Which excitation classes a density-matrix bound needs: isocyanogen (CNCN) with C2–N2 at 1.7 Å, (6e, 6o)

The model geometry is linear, with these bond lengths in Å: C1–N1 1.16; C1–N2 1.31; C2–N2 1.19. From there C2–N2 is set to 1.7 Å, the pieces moving rigidly. H is the Coulomb Hamiltonian of 6 electrons in the 6 natural orbitals of a ¹A₁ CASSCF/cc-pVDZ solution, with 10 inner orbitals (7 a₁, 1 b₁, 2 b₂) kept full. This finite model is defined by its integrals in double precision, and its lower bounds say nothing about the continuum.

Orbitals (C2v labels; main atomic weights):
1 (a₁): σ(C2–N2); C2 2s 48%, N2 2p 29%
2 (a₁): mixed σ; C2 2s 46%, C2 2p 30%
3 (b₁): π(C2–N2); N2 2p 49%, C2 2p 46%
4 (b₁): π*(C2–N2); C2 2p 54%, N2 2p 42%
5 (a₁): σ*(C2–N2); C2 2p 61%, N2 2s 17%
6 (b₂): C2 2pπ

The determinant Φ with occupations |222000⟩ lies at −184.3195 hartree. E is H's lowest singlet eigenvalue, in millihartree (mEh) from there, and −E will be called the correlation energy. If operators are sorted by whether each index is filled or empty in Φ, which classes tighten the lower bound?

Energy bounds are rounded outwards (lower ones down, upper ones up). The gaps and percentages that follow come from the printed numbers.

⟨H⟩ is linear in the one- and two-electron density matrices (the moments), so its minimum under conditions that every state obeys is a lower bound, here certified in interval arithmetic. The minimizing moments are called the optimum. With annihilators a, occupations n = a†a and their total N, ⟨B†B⟩ ≥ 0 for any linear combination B of monomials aa (D), a†a† (Q) or a†a (G). For aaa (T1) or a†aa (T2), the three-electron terms cancel in ⟨B†B + BB†⟩ ≥ 0. The moments are spin-invariant, and obey the sum rules ⟨X(N − 6)⟩ = ⟨XS_z⟩ = 0 for X = 1 or a†a.

Full CI (56 ¹A₁ functions) gives a state Ψ with the leading weights |222000⟩ 0.835, |220200⟩ 0.10, |202002⟩ 0.014, |211110⟩ 0.013, |121110⟩ 0.010, |112002⟩ 0.0066 and occupations 1.967, 1.926, 1.762, 0.242, 0.053, 0.050. Ψ proves E ≤ −141.644 and is numerically exact, so a lower bound's gap to that is its own slack. DQG gives E ≥ −155.06 in 0.1 s, a gap of 13.416 mEh, or 9.5% of the correlation energy.

Write o for an annihilator on the filled orbitals 1, 2 and 3, and v for one on the empty 4, 5 and 6. The column Φ has ⟨B†B⟩, or ⟨B†B + BB†⟩, in Φ for a monomial B on distinct spin orbitals. Moments are uncertified. Barring one class of monomials from the B of DQG gives:
class | monomials | Φ | E ≥ without it | factor on the gap
oo (D) | C(6,2) = 15 | 1 | −158.01 | ×1.22
ov (D) | 6×6 = 36 | 0 | −155.95 | ×1.07
vv (D) | C(6,2) = 15 | 0 | −158.30 | ×1.24
o†o† (Q) | C(6,2) = 15 | 0 | −175.9 | ×2.55
o†v† (Q) | 6×6 = 36 | 0 | −166.6 | ×1.86
v†v† (Q) | C(6,2) = 15 | 1 | −174.7 | ×2.46
o†o (G) | 6×6 = 36 | 0 | −277.5 | ×10.1
o†v (G) | 6×6 = 36 | 0 | −419 | ×20.7
v†o (G) | 6×6 = 36 | 1 | −408 | ×19.9
v†v (G) | 6×6 = 36 | 0 | −254.5 | ×8.41

Without vv, the optimum violates D, for example on orbitals 3 [π(C2–N2)], 4 [π*(C2–N2)] and 6 [C2 2pπ]. Take B₁ = a₃↓a₃↑, B₂ = a₄↓a₄↑ and B₃ = a₆↓a₆↑.
rounded mean of | Ψ | optimum
B₁†B₁ = n₃↑n₃↓ | 0.869 | 0.854
B₂†B₂ = n₄↑n₄↓ | 0.109 | 0.122
B₃†B₃ = n₆↑n₆↓ | 0.025 | 0.026
B₁†B₂ = a†₃↑a†₃↓a₄↓a₄↑ | −0.302 | −0.305
B₁†B₃ = a†₃↑a†₃↓a₆↓a₆↑ | −0.006 | −0.035
B₂†B₃ = a†₄↑a†₄↓a₆↓a₆↑ | 0.008 | −0.042
For B = B₁ + 2B₂ + 2B₃, the last column gives ⟨B†B⟩ = 0.854 + 4×0.122 + 4×0.026 − 4×0.305 − 4×0.035 − 8×0.042 = −0.250, against 0.237 in Ψ.

Without o†o†, the optimum violates Q, for example on orbitals 2 [mixed σ], 3 [π(C2–N2)] and 4 [π*(C2–N2)]. Take B₁ = a†₄↑a†₄↓, B₂ = a†₃↑a†₃↓ and B₃ = a†₂↑a†₂↓.
rounded mean of | Ψ | optimum
B₁†B₁ = (1−n₄↑)(1−n₄↓) = 1 − n₄↑ − n₄↓ + n₄↑n₄↓ | 0.867 | 0.850
B₂†B₂ = (1−n₃↑)(1−n₃↓) = 1 − n₃↑ − n₃↓ + n₃↑n₃↓ | 0.107 | 0.134
B₃†B₃ = (1−n₂↑)(1−n₂↓) = 1 − n₂↑ − n₂↓ + n₂↑n₂↓ | 0.026 | 0.036
B₁†B₂ = a₄↓a₄↑a†₃↑a†₃↓ = a†₃↑a†₃↓a₄↓a₄↑ | −0.302 | −0.314
B₁†B₃ = a₄↓a₄↑a†₂↑a†₂↓ = a†₂↑a†₂↓a₄↓a₄↑ | −0.043 | −0.111
B₂†B₃ = a₃↓a₃↑a†₂↑a†₂↓ = a†₂↑a†₂↓a₃↓a₃↑ | 0.017 | −0.006
For B = B₁ + 2B₂ + 2B₃, the last column gives ⟨B†B⟩ = 0.850 + 4×0.134 + 4×0.036 − 4×0.314 − 4×0.111 − 8×0.006 = −0.218, against 0.155 in Ψ.

Without o†v, the optimum violates G, for example on orbitals 2 [mixed σ], 3 [π(C2–N2)], 4 [π*(C2–N2)] and 5 [σ*(C2–N2)]. Take B₁ = a†₄↑a₃↑, B₂ = a†₃↓a₄↓ and B₃ = a†₂↑a₅↑.
rounded mean of | Ψ | optimum
B₁†B₁ = n₃↑(1−n₄↑) = n₃↑ − n₃↑n₄↑ | 0.876 | 0.753
B₂†B₂ = (1−n₃↓)n₄↓ = n₄↓ − n₃↓n₄↓ | 0.116 | 0.199
B₃†B₃ = (1−n₂↑)n₅↑ = n₅↑ − n₂↑n₅↑ | 0.015 | 0.134
B₁†B₂ = a†₃↑a₄↑a†₃↓a₄↓ = a†₃↑a†₃↓a₄↓a₄↑ | −0.302 | −0.385
B₁†B₃ = a†₃↑a₄↑a†₂↑a₅↑ = −a†₂↑a†₃↑a₅↑a₄↑ | −0.039 | −0.316
B₂†B₃ = a†₄↓a₃↓a†₂↑a₅↑ = −a†₂↑a†₄↓a₅↑a₃↓ | 0.016 | −0.020
For B = B₁ + B₂ + B₃, the last column gives ⟨B†B⟩ = 0.753 + 0.199 + 0.134 − 2×0.385 − 2×0.316 − 2×0.020 = −0.356, against 0.357 in Ψ.

Now add one three-index class to DQG. An eigenvalue is the least value of a condition's mean square over B with coefficients of norm 1, here at the DQG optimum (– if above −10⁻⁵).
class | monomials | Φ | eigenvalue | E ≥ | gap closed
ooo (T1) | C(6,3) = 20 | 1 | – | −155.06 | 0%
oov (T1) | C(6,2)×6 = 90 | 0 | −0.0094 | −153.22 | 14%
ovv (T1) | 6×C(6,2) = 90 | 0 | −0.010 | −152.66 | 18%
vvv (T1) | C(6,3) = 20 | 1 | – | −155.06 | 0%
o†oo (T2) | 6×C(6,2) = 90 | 0 | −0.0047 | −154.12 | 7.0%
o†ov (T2) | 6×6×6 = 216 | 0 | −0.010 | −152.29 | 21%
o†vv (T2) | 6×C(6,2) = 90 | 1 | – | −155.06 | 0%
v†oo (T2) | 6×C(6,2) = 90 | 1 | – | −155.06 | 0%
v†ov (T2) | 6×6×6 = 216 | 0 | −0.011 | −152.46 | 19%
v†vv (T2) | 6×C(6,2) = 90 | 0 | −0.0021 | −155.04 | 0.1%

Within o†ov, the DQG optimum violates T2, for example on orbitals 1 [σ(C2–N2)], 2 [mixed σ], 3 [π(C2–N2)], 4 [π*(C2–N2)] and 5 [σ*(C2–N2)]. Take B₁ = a†₂↓a₄↑a₁↑ and B₂ = a†₃↓a₅↑a₁↑ (braces are anticommutators).
rounded mean of | Ψ | DQG
{B₁†, B₁} = n₁↑(1−n₂↓)n₄↑ + (1−n₁↑)n₂↓(1−n₄↑) = n₂↓ − n₁↑n₂↓ + n₁↑n₄↑ − n₂↓n₄↑ | 0.0179 | 0.0208
{B₂†, B₂} = n₁↑(1−n₃↓)n₅↑ + (1−n₁↑)n₃↓(1−n₅↑) | 0.0118 | 0.0011
{B₁†, B₂} = −[n₁↑ + (1−n₁↑)]a†₃↓a†₄↑a₅↑a₂↓ = −a†₃↓a†₄↑a₅↑a₂↓ | 0.0041 | 0.0096
In the last column the cross term's size exceeds the Cauchy–Schwarz limit √(0.0208×0.0011) = 0.0048. For B = B₁ − 2B₂, ⟨B†B + BB†⟩ = 0.0208 + 4×0.0011 − 4×0.0096 = −0.0132, against 0.0487 in Ψ. Alone, this 2×2 block gives E ≥ −155.02, closing 0.3% of the gap.

Two classes in the same B also bring their cross terms. The best six of the 21 pairs within T1 or T2:
pair | their separate shares | E ≥ | gap closed
o†ov with v†ov | 21% and 19% | −149.27 | 43%
oov with ovv | 14% and 18% | −149.67 | 40%
o†oo with o†ov | 7.0% and 21% | −150.45 | 34%
o†oo with v†ov | 7.0% and 19% | −151.02 | 30%
o†ov with v†vv | 21% and 0.1% | −151.23 | 29%
o†ov with v†oo | 21% and 0% | −151.23 | 29%

Across o†ov and v†ov, the DQG optimum violates T2, for example on orbitals 1 [σ(C2–N2)], 2 [mixed σ] and 5 [σ*(C2–N2)]. Take B₁ = a†₁↓a₅↑a₂↑, B₂ = a†₅↓a₅↑a₂↑ and B₃ = a†₂↓a₅↑a₂↑.
rounded mean of | Ψ | DQG
{B₁†, B₁} = (1−n₁↓)n₂↑n₅↑ + n₁↓(1−n₂↑)(1−n₅↑) = n₁↓ − n₁↓n₂↑ − n₁↓n₅↑ + n₂↑n₅↑ | 0.0242 | 0.0277
{B₂†, B₂} = n₂↑n₅↑(1−n₅↓) + (1−n₂↑)(1−n₅↑)n₅↓ | 0.0068 | 0.0034
{B₃†, B₃} = n₂↑(1−n₂↓)n₅↑ + (1−n₂↑)n₂↓(1−n₅↑) | 0.0063 | 0.0019
{B₁†, B₂} = −[n₂↑n₅↑ − (1−n₂↑)(1−n₅↑)]a†₅↓a₁↓ = (1 − n₂↑ − n₅↑)a†₅↓a₁↓ | 0.0003 | −0.0021
{B₁†, B₃} = −[n₂↑n₅↑ − (1−n₂↑)(1−n₅↑)]a†₂↓a₁↓ = (1 − n₂↑ − n₅↑)a†₂↓a₁↓ | 0.0112 | 0.0082
{B₂†, B₃} = −[n₂↑n₅↑ − (1−n₂↑)(1−n₅↑)]a†₂↓a₅↓ = (1 − n₂↑ − n₅↑)a†₂↓a₅↓ | 0.0005 | 0.0026
For B = B₁ + B₂ − 2B₃, the last column gives ⟨B†B + BB†⟩ = 0.0277 + 0.0034 + 4×0.0019 − 2×0.0021 − 4×0.0082 − 4×0.0026 = −0.0087, against 0.0100 in Ψ. Alone, this 3×3 block gives E ≥ −154.89, closing 1.3% of the gap.

Across oov and ovv, the DQG optimum violates T1, for example on orbitals 3 [π(C2–N2)] and 4 [π*(C2–N2)]. Take B₁ = a₄↓a₄↑a₃↑ and B₂ = a₄↑a₃↓a₃↑.
rounded mean of | Ψ | DQG
{B₁†, B₁} = n₃↑n₄↑n₄↓ + (1−n₃↑)(1−n₄↑)(1−n₄↓) = 1 − n₃↑ − n₄↑ − n₄↓ + n₃↑n₄↑ + n₃↑n₄↓ + n₄↑n₄↓ | 0.0032 | 0.0083
{B₂†, B₂} = n₃↑n₃↓n₄↑ + (1−n₃↑)(1−n₃↓)(1−n₄↑) | 0.0032 | −0.0005
{B₁†, B₂} = −[n₃↑n₄↑ − (1−n₃↑)(1−n₄↑)]a†₄↓a₃↓ = (1 − n₃↑ − n₄↑)a†₄↓a₃↓ | 0.0000 | −0.0039
The last column's −0.0005 for B₂ is already impossible, and the cross term makes it worse. For B = B₁ + 2B₂, ⟨B†B + BB†⟩ = 0.0083 − 4×0.0005 − 4×0.0039 = −0.0093, against 0.0160 in Ψ. Alone, this 2×2 block gives E ≥ −155.03, closing 0.2% of the gap.

From the best pair, classes are added according to the eigenvalue that they expose at the last optimum.
added | eigenvalue | spin-adapted operators | E ≥ | gap over −E | DQG gap closed | seconds
o†ov, v†ov | −0.014 | 162 | −149.27 | 5.4% | 43% | 0.2
o†oo | −0.0036 | 198 | −147.72 | 4.3% | 55% | 0.2
o†vv | −0.0073 | 234 | −145.62 | 2.8% | 70% | 0.3
v†oo | −0.0040 | 270 | −143.89 | 1.6% | 83% | 0.3
v†vv | −0.0020 | 306 | −142.465 | 0.58% | 94% | 0.4
ooo, oov, ovv, vvv | not calculated | 396 | −142.465 | 0.58% | 94% | 0.5

With 41% of the operators, o†ov and v†ov bring 46% of what all of T1 and T2 bring.